Is there a bond in the 4fσu state of Li₂⁵⁺?

An electron in ℝ³ has H = −½Δ − 3/r_A − 3/r_B in atomic units, with A and B fixed R apart. In ξ = (r_A+r_B)/R and η = (r_B−r_A)/R, the level that becomes 4f in the united atom, 4fσu, has axial angular momentum m = 0, no node in ξ and 3 nodes in η. With its energy E(R), does W = E + 9/R have a well, or dip under its limit at infinite R?

Bounds are rounded outwards (lower ones down, upper ones up), with distances after "good to" rounded up. The percentage and the limit on t come from the printed numbers, and are rounded down.

At large R, 4fσu becomes the antisymmetric pair of n = 2 parabolic states with n₁ = 0, n₂ = 1, at −9/8. There W ≈ −9/8 + 6/R − 3/R² − 2/R³ (uncertified), which repels at long range through the charges 3 and 2 of the fragments.

With E = −2p²/R², 2r_Ar_B(H−E) is the sum of X = −∂(ξ²−1)∂ + p²(ξ²−1) − 6Rξ on ξ > 1 and Y = −∂(1−η²)∂ + p²(1−η²) on |η| < 1. X's lowest eigenvalue α and Y's fourth β grow with p and cancel at the level, so 4fσu lies above a trial energy exactly when α + β > 0 there. On Laguerre and Legendre series, X and Y are diagonal plus a sum of squares. Dropping the squares beyond a cut gives exact floors under α and β, and zeroing the coefficients beyond it gives ceilings. At R = 39.9, cuts at N Laguerre and L Legendre terms of the right parity give:
N | L | W ≥ | W ≤ | above −9/8?
2 | 6 | −1.287 | −0.800 | undecided
2 | 7 | −1.248 | −0.900 | undecided
2 | 8 | −1.077 | −0.952 | yes
2 | 9 | −0.997 | −0.971 | yes
2 | 10 | −0.980 | −0.975 | yes
2 | 11 | −0.977 | −0.976 | yes

By the virial theorem the product RE falls as R grows, with slope −⟨−½Δ⟩. So a floor under E at R keeps W ≥ −9/8 inwards as far as (RE + 9)/(−9/8). From R = 50:
E(50) ≥ −1.19, so RW ≥ 50×(−1.19) + 9 = −50.5, good to 44.9.
E(44.9) ≥ −1.2, so RW ≥ 44.9×(−1.2) + 9 = −44.88, good to 39.9.
E(39.9) ≥ −1.21, so RW ≥ 39.9×(−1.21) + 9 = −39.279, good to 35.
E(35) ≥ −1.22, so RW ≥ 35×(−1.22) + 9 = −33.7, good to 30.
E(30) ≥ −1.23, so RW ≥ 30×(−1.23) + 9 = −27.9, good to 24.8.
E(24.8) ≥ −1.26, so RW ≥ 24.8×(−1.26) + 9 = −22.248, good to 19.8.
E(19.8) ≥ −1.29, so RW ≥ 19.8×(−1.29) + 9 = −16.542, good to 14.8.
E(14.8) ≥ −1.35, so RW ≥ 14.8×(−1.35) + 9 = −10.98, good to 9.8.
E(9.8) ≥ −1.47, so RW ≥ 9.8×(−1.47) + 9 = −5.406, good to 4.9.
E(4.9) ≥ −1.73, so RW ≥ 4.9×(−1.73) + 9 = 0.523, which isn't negative.
These 10 steps (70 ms) prove W ≥ −9/8 for all R ≤ 50. They exclude neither a well above −9/8 nor one beyond 50. The 6/R alone would allow steps of 6/(9/8) ≈ 5.33; the first is 5.1, and the shortest but the last 4.9.

At R = 39.9, E ≤ −1.2021 lies at least 0.0771 under −9/8, which is at least 34.1% of the repulsion 9/39.9. Multiplying both charges by t and dividing R by t multiplies E by t² and the repulsion by t³, so 4fσu would dip under its limit for t < 0.341.